Ising model on the fcc lattice: how to share the energy among clusters

The infinite fcc lattice consists of the integer points (x, y, z) with x + y + z even, with metric R² = x² + y² + z². Each site has a spin σ = ±1, and H = Σ J σᵢσⱼ − Σ h σᵢ, counting each pair once, with couplings labelled by symmetry class.

class | R² | example | pairs per site
1 | 2 | (0,0,0) to (1,1,0) | 6
3 | 6 | (0,0,0) to (2,1,1) | 12
4 | 8 | (0,0,0) to (2,2,0) | 6

Bound the ground-state energy per site, E₀, for (J₁, J₃, J₄, h) = (5, −1, 2, 25), (4, −1, 1, 36) and (6, −2, −3, 5).

With spatial averages M = ⟨σ⟩ and C = ⟨σᵢσⱼ⟩, the energy per site is E = 6J₁C₁ + 12J₃C₃ + 6J₄C₄ − hM. If a cluster's energy ε averages to E over its symmetry images, then E₀ ≥ min ε. Equal shares divide each coefficient by the number of such terms in the cluster. Optimized shares, from a linear program, move weight between terms that are congruent under the lattice's symmetries. Consistent marginals also allow differences of congruent products that are not in H, which average to zero too. Every bound is checked exactly on all states. The clusters need not be nested, and a site's letter also stands for its value.

sites | cluster | terms in M, C₁, C₃, C₄ | states up to symmetry
7 | a (0,1,−1), b (1,2,−1), c (0,0,0), d (1,1,0), e (2,2,0), f (1,0,1), g (2,1,1) | 7, 12, 6, 3 | 26
8 | a (0,1,−1), b (2,1,−1), c (0,0,0), d (2,0,0), e (0,2,0), f (2,2,0), g (0,1,1), k (2,1,1) | 8, 8, 8, 4 | 34
10 | a (0,0,0), b (1,1,0), c (2,2,0), d (1,0,1), e (0,1,1), f (2,1,1), g (1,2,1), k (2,0,2), l (1,1,2), m (0,2,2) | 10, 24, 12, 6 | 90
13 | a (1,0,−1), b (0,1,−1), c (2,1,−1), d (1,2,−1), e (0,0,0), f (2,0,0), g (1,1,0), k (0,2,0), l (2,2,0), m (1,0,1), o (0,1,1), p (2,1,1), r (1,2,1) | 13, 36, 24, 6 | 288
14 | a (0,0,0), b (2,0,0), c (1,1,0), d (0,2,0), e (2,2,0), f (1,0,1), g (0,1,1), k (2,1,1), l (1,2,1), m (0,0,2), o (2,0,2), p (1,1,2), r (0,2,2), s (2,2,2) | 14, 36, 24, 12 | 554

The 8-site cluster can be checked by hand. The table below lists its states up to symmetry, with their sums of the terms in M, C₁, C₃, C₄, and their energies.
For (5, −1, 2, 25), equal shares for (M, C₁, C₃, C₄) are (−25/8, 15/4, −3/2, 3), which gives ε₁ ≥ −54. Adding −(21/8)(ab + cd + ef + gk) + (21/8)(ag + bk + ce + df), which averages to 0, gives ε₁′ ≥ −33.
For (4, −1, 1, 36), equal shares are (−9/2, 3, −3/2, 3/2), which gives ε₂ ≥ −42. Adding −2(ab + cd + ef + gk) + 2(ag + bk + ce + df), which averages to 0, gives ε₂′ ≥ −26.
For (6, −2, −3, 5), equal shares are (−5/8, 9/2, −3, −9/2), which gives ε₃ ≥ −42. Adding −(3/2)(ab + cd + ef + gk) + (3/2)(ag + bk + ce + df), which averages to 0, gives ε₃′ ≥ −30.

abcdefgk | sums of its terms | 8ε₁ | 4ε₁′ | 2ε₂ | ε₂′ | 8ε₃ | 4ε₃′
++++++++ | 8, 8, 8, 4 | 40 | 20 | −36 | −18 | −88 | −44
+++++++− | 6, 4, 4, 2 | −30 | −15 | −36 | −18 | −54 | −27
++++++−− | 4, 0, 0, 0 | −100 | −92 | −36 | −26 | −20 | −34
+++++−+− | 4, 4, 0, 0 | 20 | 10 | −12 | −6 | 124 | 62
+++++−−+ | 4, 0, 4, 0 | −148 | −74 | −48 | −24 | −116 | −58
+++++−−− | 2, 0, 0, −2 | −98 | −91 | −24 | −20 | 62 | 7
++++−−−− | 0, 0, 0, −4 | −96 | −132 | −12 | −22 | 144 | 24
+++−+−++ | 4, 0, 0, 0 | −100 | −8 | −36 | −10 | −20 | 14
+++−+−+− | 2, 4, −4, −2 | 70 | 77 | 12 | 14 | 302 | 175
+++−+−−+ | 2, −4, 4, −2 | −266 | −91 | −60 | −22 | −178 | −65
+++−+−−− | 0, 0, 0, −4 | −96 | −48 | −12 | −6 | 144 | 72
+++−−+++ | 4, 0, 0, 4 | −4 | −2 | −24 | −12 | −164 | −82
+++−−++− | 2, 0, 0, 2 | −2 | −1 | −12 | −6 | −82 | −41
+++−−+−− | 0, 0, 0, 0 | 0 | −42 | 0 | −8 | 0 | −24
+++−−−++ | 2, −4, −4, 2 | −74 | −37 | −24 | −12 | −130 | −65
+++−−−+− | 0, 0, −4, 0 | 48 | 24 | 12 | 6 | 96 | 48
+++−−−−+ | 0, −4, 0, 0 | −120 | −60 | −24 | −12 | −144 | −72
+++−−−−− | −2, 0, 0, −2 | 2 | −41 | 12 | −2 | 82 | 17
++−−−−++ | 0, −8, −8, 4 | −48 | −24 | −12 | −6 | −240 | −120
++−−−−+− | −2, −4, −4, 2 | 26 | 13 | 12 | 6 | −110 | −55
++−−−−−− | −4, 0, 0, 0 | 100 | 8 | 36 | 10 | 20 | −14
+−+−+−+− | 0, 8, −8, −4 | 240 | 204 | 60 | 46 | 624 | 360
+−+−+−−+ | 0, 0, 0, 0 | 0 | 42 | 0 | 8 | 0 | 24
+−+−+−−− | −2, 4, −4, −2 | 170 | 127 | 48 | 32 | 322 | 185
+−+−−+−+ | 0, 0, 0, 4 | 96 | 48 | 12 | 6 | −144 | −72
+−+−−+−− | −2, 0, 0, 2 | 98 | 49 | 24 | 12 | −62 | −31
+−+−−−−− | −4, 4, 0, 0 | 220 | 110 | 60 | 30 | 164 | 82
+−−+−++− | 0, −8, 8, −4 | −432 | −132 | −84 | −26 | −336 | −120
+−−+−+−− | −2, −4, 4, −2 | −166 | −41 | −24 | −4 | −158 | −55
+−−+−−−− | −4, 0, 4, 0 | 52 | 26 | 24 | 12 | −76 | −38
+−−−−−+− | −4, 0, 0, 0 | 100 | 92 | 36 | 26 | 20 | 34
+−−−−−−+ | −4, 0, 0, 4 | 196 | 98 | 48 | 24 | −124 | −62
+−−−−−−− | −6, 4, 4, 2 | 270 | 135 | 72 | 36 | 6 | 3
−−−−−−−− | −8, 8, 8, 4 | 440 | 220 | 108 | 54 | −8 | −4

For (5, −1, 2, 25), take σ = −1 only where 2x + z ≡ 0, 1 mod 4 (4-site cell, chalcopyrite-like order). Its moments (M, C₁, C₃, C₄) are (0, −1/3, 1/3, −1/3), so E₀ ≤ −18. The table gives a lowest state of each cluster under equal shares, and its lower bounds. Gaps, in brackets, are relative to the ordering energy (a uniformly random configuration’s energy minus this one’s), 18. An entry “same” repeats the bound to its left.

sites | lowest state | equal | optimized | marginals
7 | +−−+++− | −298/7 (137%) | −103/3 (91%) | same
8 | +−−+−++− | −54 (200%) | same | −33 (83%)
10 | ++++−+−−++ | −37/2 (2.8%) | −18 | same
13 | +++−−−++++−−− | −959/39 (37%) | −23 (28%) | same
14 | ++++−−−++++++− | −421/21 (11%) | −18 | same

So E₀ = −18. On 7 sites equal shares pick +−−+++−, which, averaged over the cluster's symmetries, gives ⟨ad⟩ = 0 but ⟨ab⟩ = −1, although these are congruent. On 8 sites optimized shares still allow +−−+−++−, which gives ⟨ag⟩ = 1 but ⟨ab⟩ = −1.

For (4, −1, 1, 36), take σ = −1 only where 2x + z ≡ 0 mod 5 (5-site cell, D1ₐ order). Its moments are (3/5, 1/5, 7/15, 1/5), so E₀ ≤ −106/5. Gaps, in brackets, are relative to the ordering energy, 106/5.

sites | lowest state | equal | optimized | marginals
7 | +−−+++− | −246/7 (66%) | −34 (60%) | same
8 | +−−+−++− | −42 (98%) | same | −26 (23%)
10 | ++++−+−−++ | −112/5 (5.7%) | −106/5 | same
13 | ++++++−++++++ | −370/13 (34%) | −24 (13%) | same
14 | ++++−−−++++++− | −506/21 (14%) | −106/5 | same

So E₀ = −106/5.

For (6, −2, −3, 5), take σ = −1 only where y ≡ 0 mod 2 (2-site cell, L1₀ order). Its moments are (0, −1/3, −1/3, 1), so E₀ ≤ −22. Gaps, in brackets, are relative to the ordering energy, 22.

sites | lowest state | equal | optimized | marginals
7 | +++−+++ | −319/7 (107%) | −95/3 (44%) | same
8 | +−−+−++− | −42 (91%) | same | −30 (36%)
10 | ++++−−++++ | −29 (32%) | −167/7 (8.4%) | −162/7 (5.2%)
13 | ++++++−++++++ | −445/13 (56%) | −22 | same
14 | ++++++−−++++++ | −179/7 (16%) | −405/17 (8.3%) | −22

So E₀ = −22.

The linear programs for the two largest clusters took 0.1 s on 13 sites and 0.3 s on 14 sites.